H₄³⁺ as a chain with a short middle bond: a two-sided bound from Temple's inequality, with the next level bounded by Sturmians

An electron moves around these fixed nuclei, with positions (x, y, z) in bohr:
  1: charge 1 at (0, 0, −1.44)
  2: charge 1 at (0, 0, −0.4)
  3: charge 1 at (0, 0, 0.4)
  4: charge 1 at (0, 0, 1.44)
E is the ground-state energy. In atomic units, without the constant repulsion between the nuclei, H = −∇²/2 + V, where V is the sum over the nuclei of −(charge)/(distance from the nucleus). Write Δ for ∇².
A variational calculation with many Gaussians gives E ≈ −2.9890 (computed). It guides the search, but the proof does not rely on it. The task is to bound E from both sides, without a basis set. Proved bounds are rounded outwards at each step, and the window comes from the printed bounds.

Let E₁ be the next level among states that are even in x, y and z, as the lowest one is. On these states (H − E)(H − E₁) ≥ 0, as no level lies between. For a trial state with mean ⟨H⟩ < E₁ and variance σ² = ⟨H²⟩ − ⟨H⟩², that gives
  ⟨H⟩ − σ²/(E₁ − ⟨H⟩) ≤ E ≤ ⟨H⟩ (Temple's inequality).
E₁ may be replaced by a proved lower bound that is still above ⟨H⟩, but not by a variational estimate, which is too high. So first bound E₁ from below.

Let T = (k² − ∇²)/2. By the Birman–Schwinger principle, H has as many levels below −k²/2 as −kT⁻¹V has eigenvalues above k. For one nucleus of charge Z, that operator's eigenvalues are Z/n, and its eigenfunctions are the Sturmians of shell n, which are hydrogen-like orbitals that all have the exponent k. Keep the shells n ≤ N on each nucleus, and raise its other eigenvalues to Z/(N + 1). In the inner product ⟨f|T|g⟩, that gives
  −kT⁻¹V ≤ C + F,
where the number C is the sum of Z/(N + 1) over the nuclei, and F is the sum of Z(1/n − 1/(N + 1)) times the projection on each shell that is kept. F has finite rank, so its eigenvalues are those of a small matrix of the Sturmians' overlaps. These are polynomials times exponentials, such as (1 + kR) exp(−kR) for two 1s Sturmians a distance R apart. If C plus F's second largest eigenvalue on these states is at most k, then E₁ ≥ −k²/2. Each step tries one more shell on each group of nuclei, up to N = 3, and keeps the best if it gains enough. Here are the smallest such k, rounded up, as shells are added, where N is listed for the groups of nuclei {1, 4} and {2, 3}:
  N | size of the matrix | C | k | F's two largest eigenvalues | −k²/2, rounded down
  1, 1 | 2 | 2.000 | 2.41 | 0.812, 0.404 | −2.91
  2, 1 | 4 | 1.667 | 2.19 | 1.017, 0.519 | −2.40
  1, 2 | 4 | 1.667 | 2.17 | 1.147, 0.496 | −2.36 (kept)
  2, 2 | 6 | 1.333 | 1.93 | 1.401, 0.594 | −1.87 (kept)
  1, 3 | 8 | 1.500 | 2.11 | 1.324, 0.605 | −2.23
  3, 2 | 10 | 1.167 | 1.82 | 1.593, 0.651 | −1.66 (kept)
  2, 3 | 10 | 1.167 | 1.87 | 1.590, 0.701 | −1.75
  3, 3 | 14 | 1.000 | 1.76 | 1.787, 0.759 | −1.55 (kept)
At k = 1.76, the condition was verified in interval arithmetic, which proves E₁ ≥ −1.55.

Terms that are alike share a coefficient, and are written as sums:
  Σ is over all the nuclei
  Σ_A is over nuclei 1 and 4
  Σ_B is over nuclei 2 and 3
  Σ_K is over the pair (2, 3), 0.80 apart
  Σ_L is over the pairs (1, 2) and (4, 3), 1.0 apart
Inside a sum, a is the electron's distance from the first nucleus and b from the second. So |∇a| = 1 and Δa = 2/a, and c = ∇a·∇b is the cosine of the angle between the directions to the two nuclei. Also r² = x² + y² + z².

Now take ψ = P, with P a combination of Slater-like functions, so that Hψ = VP − ΔP/2. The variance is the mean square of Hψ/ψ − ⟨H⟩, the deviation of the local energy. The tables of regions show where that is large, but do not steer the search. Each round scans a fixed list of functions, with exponents and constants sized from the variational calculation, skipping any that are nearly combinations of those in use. Of the candidates that do not raise ⟨H⟩ too far, it keeps the one that gives the least σ². The others shown are sampled afterwards, favouring a low σ² or ⟨H⟩ but leaving out near-ties with the one kept. These rounds are only computed, and the last state is then treated rigorously.

Using the computed E, draw an exponent at random near 0.9√(−2E), and round it. Start with equal orbitals on all the nuclei, P = Σ(exp(−2.2a)).
Then ⟨H⟩ ≈ −2.78 and σ² ≈ 2.4. Temple's correction is about 2.4/1.2 ≈ 2.0.

Round 1. The variance comes from these regions:
  region | probability | share of σ² | mean deviation there
  within 0.3 of nucleus 1 or 4 | 5% | 58% | 4
  within 0.3 of nucleus 2 or 3 | 8% | 27% | 1.3
  in between | 86% | 15% | −0.3
  over 2 from every nucleus | 1% | under 0.5% | −0.22
Some of the candidates have these Laplacians:
  f = exp(−2.2√(2 + r²)), Δf = (4.84r²/(2 + r²) + 2.2r²/((2 + r²)√(2 + r²)) − 6.6/√(2 + r²)) exp(−2.2√(2 + r²)).
  f = exp(−2.2√(0.5 + r²)), Δf = (4.84r²/(0.5 + r²) + 2.2r²/((0.5 + r²)√(0.5 + r²)) − 6.6/√(0.5 + r²)) exp(−2.2√(0.5 + r²)).
  f = Σ_B(a exp(−2.2a)), Δf = Σ_B((2/a − 8.8 + 4.84a) exp(−2.2a)).
  f = Σ_K((a + b) exp(−1.1a − 1.1b)), Δf = Σ_K((2/a − 2.2(a + b)/a + 2/b − 2.2(a + b)/b − 4.4(1 + c) + 2.42(1 + c)(a + b)) exp(−1.1a − 1.1b)).
  f = Σ_B(a² exp(−6a)), Δf = Σ_B((6 − 36a + 36a²) exp(−6a)).
  f = Σ_K(exp(−1.1a − 2.2b) + exp(−2.2a − 1.1b)), Δf = Σ_K((−2.2/a − 4.4/b + 1.21(5 + 4c)) exp(−1.1a − 2.2b) + (−4.4/a − 2.2/b + 1.21(5 + 4c)) exp(−2.2a − 1.1b)).
With the coefficients that minimize σ² for each of the 81 candidates, the results include:
  function | its coefficient | ⟨H⟩ | σ²
  exp(−2.2√(2 + r²)) | 27 | −2.942 | 0.260
  exp(−2.2√(0.5 + r²)) | 7.7 | −2.968 | 0.293
  Σ_B(a exp(−2.2a)) | 1.3 | −2.911 | 0.549
  Σ_K((a + b) exp(−1.1a − 1.1b)) | 2.7 | −2.925 | 0.323
  Σ_B(a² exp(−6a)) | 8.6 | −2.843 | 1.45
  Σ_K(exp(−1.1a − 2.2b) + exp(−2.2a − 1.1b)) | no gain (meaning under about 1%)
Keep exp(−2.2√(2 + r²)). Rounded, P = Σ(exp(−2.2a)) + 30 exp(−2.2√(2 + r²)).
Then ⟨H⟩ ≈ −2.94 and σ² ≈ 0.26. Temple's correction is about 0.26/1.4 ≈ 0.19.

Round 2. The variance comes from these regions:
  region | probability | share of σ² | mean deviation there
  within 0.3 of nucleus 1 or 4 | 2% | 28% | 1.2
  within 0.3 of nucleus 2 or 3 | 6% | 30% | −1.1
  in between | 91% | 41% | 0.04
  over 2 from every nucleus | 1% | 1% | 0.35
Some of the candidates have these Laplacians:
  f = Σ_L((a − b) exp(−2.2a)), Δf = Σ_L((2/a − 2/b − 8.8 + 4.4b/a + 4.84a − 4.84b + 4.4c) exp(−2.2a)).
  f = Σ_B(exp(−6a)), Δf = Σ_B((36 − 12/a) exp(−6a)).
  f = Σ_L(exp(−0.44a − 1.76b)), Δf = Σ_L((−0.88/a − 3.52/b + 0.1936(17 + 8c)) exp(−0.44a − 1.76b)).
  f = Σ_K(exp(−0.44a − 1.76b) + exp(−1.76a − 0.44b)), Δf = Σ_K((−0.88/a − 3.52/b + 0.1936(17 + 8c)) exp(−0.44a − 1.76b) + (−3.52/a − 0.88/b + 0.1936(17 + 8c)) exp(−1.76a − 0.44b)).
  f = Σ_L((b − a) exp(−2.2b)), Δf = Σ_L((−2/a + 2/b − 8.8 + 4.4a/b − 4.84a + 4.84b + 4.4c) exp(−2.2b)).
  f = Σ_A(exp(−6a)), Δf = Σ_A((36 − 12/a) exp(−6a)).
  f = Σ_L(ab exp(−1.1a − 1.1b)), Δf = Σ_L((2a/b + 2b/a − 2.2a(2 + c) − 2.2b(2 + c) + 2c + 2.42ab(1 + c)) exp(−1.1a − 1.1b)).
With the coefficients that minimize σ² for each of the 80 candidates, the results include:
  function | its coefficient | ⟨H⟩ | σ²
  Σ_L((a − b) exp(−2.2a)) | 0.42 | −2.971 | 0.0720
  Σ_B(exp(−6a)) | 0.17 | −2.939 | 0.234
  Σ_L(exp(−0.44a − 1.76b)) | 3.3 | −2.974 | 0.0775
  Σ_K(exp(−0.44a − 1.76b) + exp(−1.76a − 0.44b)) | 2.6 | −2.969 | 0.0800
  Σ_L((b − a) exp(−2.2b)) | −0.52 | −2.947 | 0.191
  Σ_A(exp(−6a)) | −0.23 | −2.951 | 0.141
  Σ_L(ab exp(−1.1a − 1.1b)) | no gain
Keep Σ_L((a − b) exp(−2.2a)). Rounded, P = Σ(exp(−2.2a)) + 15 exp(−2.2√(2 + r²)) + 0.4 Σ_L((a − b) exp(−2.2a)).
Then ⟨H⟩ ≈ −2.971 and σ² ≈ 0.073. Temple's correction is about 0.073/1.4 ≈ 0.052.

Round 3. The variance comes from these regions:
  region | probability | share of σ² | mean deviation there
  within 0.3 of nucleus 1 or 4 | 2% | 3% | 0.35
  within 0.3 of nucleus 2 or 3 | 7% | 30% | −0.3
  in between | 90% | 65% | 0.01
  over 2 from every nucleus | 1% | 2% | 0.31
Some of the candidates have these Laplacians:
  f = Σ_L(exp(−1.76a − 0.44b)), Δf = Σ_L((−3.52/a − 0.88/b + 0.1936(17 + 8c)) exp(−1.76a − 0.44b)).
  f = Σ_K(ab exp(−3a − 3b)), Δf = Σ_K((2a/b + 2b/a − 6a(2 + c) − 6b(2 + c) + 2c + 18ab(1 + c)) exp(−3a − 3b)).
With the coefficients that minimize σ² for each of the 79 candidates, the results include:
  function | its coefficient | ⟨H⟩ | σ²
  Σ_L(exp(−1.76a − 0.44b)) | no gain
  Σ_K(ab exp(−3a − 3b)) | 7.8 | −2.9836 | 0.0262
  Σ_B(a exp(−2.2a)) | 0.52 | −2.9704 | 0.0571
  exp(−2.2√(0.5 + r²)) | 3.4 | −2.9873 | 0.0170
Keep exp(−2.2√(0.5 + r²)). Rounded, P = Σ(exp(−2.2a)) + 4 exp(−2.2√(2 + r²)) + 0.44 Σ_L((a − b) exp(−2.2a)) + 3.4 exp(−2.2√(0.5 + r²)).
Then ⟨H⟩ ≈ −2.987 and σ² ≈ 0.017. Temple's correction is about 0.017/1.4 ≈ 0.012.

Round 4. The variance comes from these regions:
  region | probability | share of σ² | mean deviation there
  within 0.3 of nucleus 1 or 4 | 1% | 12% | 0.22
  within 0.3 of nucleus 2 or 3 | 8% | 28% | −0.10
  in between | 90% | 59% | within ±0.005
  over 2 from every nucleus | 1% | 1% | 0.14
Some of the candidates have these Laplacians:
  f = Σ_L(ab exp(−2a − 2b)), Δf = Σ_L((2a/b + 2b/a − 8a − 8b + 2c + 8ab − 4ac − 4bc + 8abc) exp(−2a − 2b)).
  f = z² exp(−2.2√(0.5 + r²))/(0.5 + r²), Δf = (2/(0.5 + r²) − 15.4z²/((0.5 + r²)√(0.5 + r²)) − 14z²/(0.5 + r²)² + 4.84r²z²/(0.5 + r²)² + 11r²z²/((0.5 + r²)²√(0.5 + r²)) + 8r²z²/(0.5 + r²)³) exp(−2.2√(0.5 + r²)).
  f = Σ_L(exp(−1.1a − 2.2b)), Δf = Σ_L((−2.2/a − 4.4/b + 1.21(5 + 4c)) exp(−1.1a − 2.2b)).
  f = z² exp(−2.2√(2 + r²))/(2 + r²), Δf = (2/(2 + r²) − 15.4z²/((2 + r²)√(2 + r²)) − 14z²/(2 + r²)² + 4.84r²z²/(2 + r²)² + 11r²z²/((2 + r²)²√(2 + r²)) + 8r²z²/(2 + r²)³) exp(−2.2√(2 + r²)).
  f = Σ_L(a exp(−2.2b)), Δf = Σ_L((2/a − 4.4a/b + 4.84a − 4.4c) exp(−2.2b)).
  f = z² exp(−4√(0.5 + r²)), Δf = (2 + 16r²z²/(0.5 + r²) + 4r²z²/((0.5 + r²)√(0.5 + r²)) − 28z²/√(0.5 + r²)) exp(−4√(0.5 + r²)).
  f = Σ_K(exp(−1.1a − 1.1b)/(a + b)), Δf = Σ_K((−2.2/(a(a + b)) − 2.2/(b(a + b)) + 2.42(1 + c)/(a + b) − 2/(a(a + b)²) − 2/(b(a + b)²) + 4.4(1 + c)/(a + b)² + 4(1 + c)/(a + b)³) exp(−1.1a − 1.1b)).
With the coefficients that minimize σ² for each of the 78 candidates, the results include:
  function | its coefficient | ⟨H⟩ | σ²
  Σ_L(ab exp(−2a − 2b)) | 1.0 | −2.9875 | 0.0130
  z² exp(−2.2√(0.5 + r²))/(0.5 + r²) | 1.5 | −2.9887 | 0.00483
  Σ_L(exp(−1.1a − 2.2b)) | 0.40 | −2.9874 | 0.0153
  z² exp(−2.2√(2 + r²))/(2 + r²) | 9.2 | −2.9873 | 0.0102
  Σ_L(a exp(−2.2b)) | −0.069 | −2.9878 | 0.0153
  z² exp(−4√(0.5 + r²)) | 8.8 | −2.9888 | 0.00501
  Σ_K(exp(−1.1a − 1.1b)/(a + b)) | −0.036 | −2.9874 | 0.0168
Keep z² exp(−2.2√(0.5 + r²))/(0.5 + r²). Rounded, P = Σ(exp(−2.2a)) + 2 exp(−2.2√(2 + r²)) + 0.42 Σ_L((a − b) exp(−2.2a)) + 4.2 exp(−2.2√(0.5 + r²)) + 1.5z² exp(−2.2√(0.5 + r²))/(0.5 + r²).
Then ⟨H⟩ ≈ −2.9887 and σ² ≈ 0.0049. Temple's correction is about 0.0049/1.4 ≈ 0.0035.

Round 5. The variance comes from these regions:
  region | probability | share of σ² | mean deviation there
  within 0.3 of nucleus 1 or 4 | 1% | 26% | 0.17
  within 0.3 of nucleus 2 or 3 | 8% | 31% | −0.04
  in between | 90% | 42% | within ±0.0005
  over 2 from every nucleus | 1% | 1% | 0.08
Some of the candidates have these Laplacians:
  f = Σ_K(b exp(−2.2a) + a exp(−2.2b)), Δf = Σ_K((2/b − 4.4b/a + 4.84b − 4.4c) exp(−2.2a) + (2/a − 4.4a/b + 4.84a − 4.4c) exp(−2.2b)).
  f = Σ_B(a exp(−6a)), Δf = Σ_B((2/a − 24 + 36a) exp(−6a)).
  f = Σ_K(exp(−3a − 3b)), Δf = Σ_K((−6/a − 6/b + 18 + 18c) exp(−3a − 3b)).
  f = Σ_A(exp(−2.2a)), Δf = Σ_A((4.84 − 4.4/a) exp(−2.2a)).
With the coefficients that minimize σ² for each of the 76 candidates, the results include:
  function | its coefficient | ⟨H⟩ | σ²
  Σ_K(b exp(−2.2a) + a exp(−2.2b)) | −0.064 | −2.98865 | 0.00448
  Σ_K(exp(−1.1a − 1.1b)/(a + b)) | 0.18 | −2.98877 | 0.00229
  Σ_L((b − a) exp(−2.2b)) | −0.038 | −2.98873 | 0.00441
  Σ_B(a exp(−6a)) | 0.063 | −2.98870 | 0.00467
  Σ_K(exp(−3a − 3b)) | 0.69 | −2.98878 | 0.00218
  Σ_A(exp(−2.2a)) | −0.064 | −2.98873 | 0.00450
Keep Σ_K(exp(−3a − 3b)). Rounded, P = Σ(exp(−2.2a)) + 3.5 exp(−2.2√(2 + r²)) + 0.4 Σ_L((a − b) exp(−2.2a)) + 4.4 exp(−2.2√(0.5 + r²)) + 2z² exp(−2.2√(0.5 + r²))/(0.5 + r²) + 0.7 Σ_K(exp(−3a − 3b)).
Then ⟨H⟩ ≈ −2.9888 and σ² ≈ 0.0022. Temple's correction is about 0.0022/1.4 ≈ 0.0016.

Round 6. The variance comes from these regions:
  region | probability | share of σ² | mean deviation there
  within 0.3 of nucleus 1 or 4 | 1% | 26% | 0.10
  within 0.3 of nucleus 2 or 3 | 8% | 16% | −0.02
  in between | 90% | 54% | −0.001
  over 2 from every nucleus | 1% | 4% | 0.11
Some of the candidates have these Laplacians:
  f = Σ_B(a³ exp(−2.2a)), Δf = Σ_B((12a − 17.6a² + 4.84a³) exp(−2.2a)).
  f = Σ_A(exp(−4a)), Δf = Σ_A((16 − 8/a) exp(−4a)).
  f = Σ_L((a² − b²) exp(−4a)), Δf = Σ_L((−24a + 8b²/a + 16a² − 16b² + 16bc) exp(−4a)).
With the coefficients that minimize σ² for each of the 75 candidates, the results include:
  function | its coefficient | ⟨H⟩ | σ²
  Σ_A(exp(−6a)) | 0.012 | −2.98880 | 0.00207
  Σ_B(a² exp(−6a)) | −0.72 | −2.98881 | 0.00178
  Σ_B(a³ exp(−2.2a)) | −0.025 | −2.98891 | 0.00192
  Σ_A(exp(−4a)) | 0.013 | −2.98880 | 0.00214
  Σ_L((a² − b²) exp(−4a)) | −0.073 | −2.98879 | 0.00144
Keep Σ_L((a² − b²) exp(−4a)). Rounded, P = Σ(exp(−2.2a)) + 3.4 exp(−2.2√(2 + r²)) + 0.49 Σ_L((a − b) exp(−2.2a)) + 4.4 exp(−2.2√(0.5 + r²)) + 1.9z² exp(−2.2√(0.5 + r²))/(0.5 + r²) + 0.61 Σ_K(exp(−3a − 3b)) − 0.07 Σ_L((a² − b²) exp(−4a)).
Then ⟨H⟩ ≈ −2.9888 and σ² ≈ 0.0015. Temple's correction is about 0.0015/1.4 ≈ 0.0011.
One more round still finds a gain, but only six rounds were planned, so stop here.

For the last state kept, integration with interval arithmetic on boxes, with separate bounds at the nuclei and far away, gives −2.98883 ≤ ⟨H⟩ ≤ −2.98873 and σ² ≤ 0.00148. Temple's correction is at most 0.00148/1.43 ≤ 0.00104, which proves −2.98987 ≤ E ≤ −2.98873, a window of 0.0011.